Proving the ground-state spin of an eight-site piece of the triangular lattice as the repulsion varies

The sites, with one orbital each, lie on a triangular grid:

     1
       2   3   4
 5   6       7
       8

The eight nearest-neighbour bonds are 1–2–3–4, 5–6, 2–6, 3–7, 4–7 and 6–8. The Hamiltonian is H = −t Σ hᵢⱼ + U Σ nᵢ↑nᵢ↓, where hᵢⱼ = Σσ (c†ᵢσ cⱼσ + h.c.) hops along a bond. Here t = 1, so energies are in units of t.

E(S) is the finite model's lowest energy with 10 electrons and total spin S. Which spin is lowest at each point of 1 ≤ U ≤ 3?

Lower bounds are rounded down, intervals where the spin is proved are rounded inwards, and those that contain a crossing outwards. Percentages come from the printed intervals.

The one-electron levels are −2.328, −1.694, −0.790, 0, 0.502, 1, 1.232 and 2.078, so 10 free electrons close a shell below a gap of 0.498. Values on a grid prove nothing in between, but each E is a minimum of functions linear in U, and so is concave. It therefore lies above the chord through any two lower bounds, between their points, and below the straight line ⟨H(U)⟩ of any one trial state, whose slope is that state's number of doubly occupied sites. The lower bounds below come from verified Cholesky factorizations (the numbers of multiplets are 1176 for S = 0 and 1512 for S = 1; 5.3 s in all), and the lines from the lowest state at each point, rounded upwards.

U | E(0) ≥ | line above E(0) | E(1) ≥ | line above E(1) | other spins ≥
1 | −5.4258 | −8.4496 + 3.0239U | −5.2503 | −8.011 + 2.7609U | −4.3813
1.8 | −3.1102 | −8.1028 + 2.7738U | −3.1064 | −7.7921 + 2.6033U | −2.4472
2 | −2.5609 | −8.0013 + 2.7203U | −2.5893 | −7.7251 + 2.568U | −1.9731
3 | 0.0466 | −7.4815 + 2.5095U | −0.0998 | −7.3545 + 2.4183U | 0.3460

The lines above E(1) from U = 2 and 3 meet at U ≈ 2.47562, at a height of −1.3677. The nearest rival chord, under E(0), is at −1.3207 there and clears both ends too, so S = 1 on that whole interval. Between U = 1.8 and 2, the chord under E(1) minus the line −8.1028 + 2.7738U above E(0) goes from 0.00356 to −0.0341, which gives S = 0 from 1.8 up to 1.818. Between U = 2 and 1.8, the chord under E(0) minus the line −7.7251 + 2.568U above E(1) goes from 0.0282 to −0.0075, which gives S = 1 from 2 down to 1.843. The points were chosen one at a time, each near the middle of a long stretch that was still open. Using every interval's chords and the lines from its two ends, they decide this much:

point added | proved | share of the range left open
1 and 3 | S = 0 on (1, 1.39); S = 1 on (2.55, 3) | 58%
2 | S = 0 on (1, 1.51); S = 1 on (1.91, 3) | 20%
1.8 | S = 0 on (1, 1.818); S = 1 on (1.829, 3) | 0.55%

The singlet and the triplet cross somewhere in 1.818 ≤ U ≤ 1.829. At U = 1.8 their lines' slopes are 2.7738 and 2.6033, so raising U favours the triplet.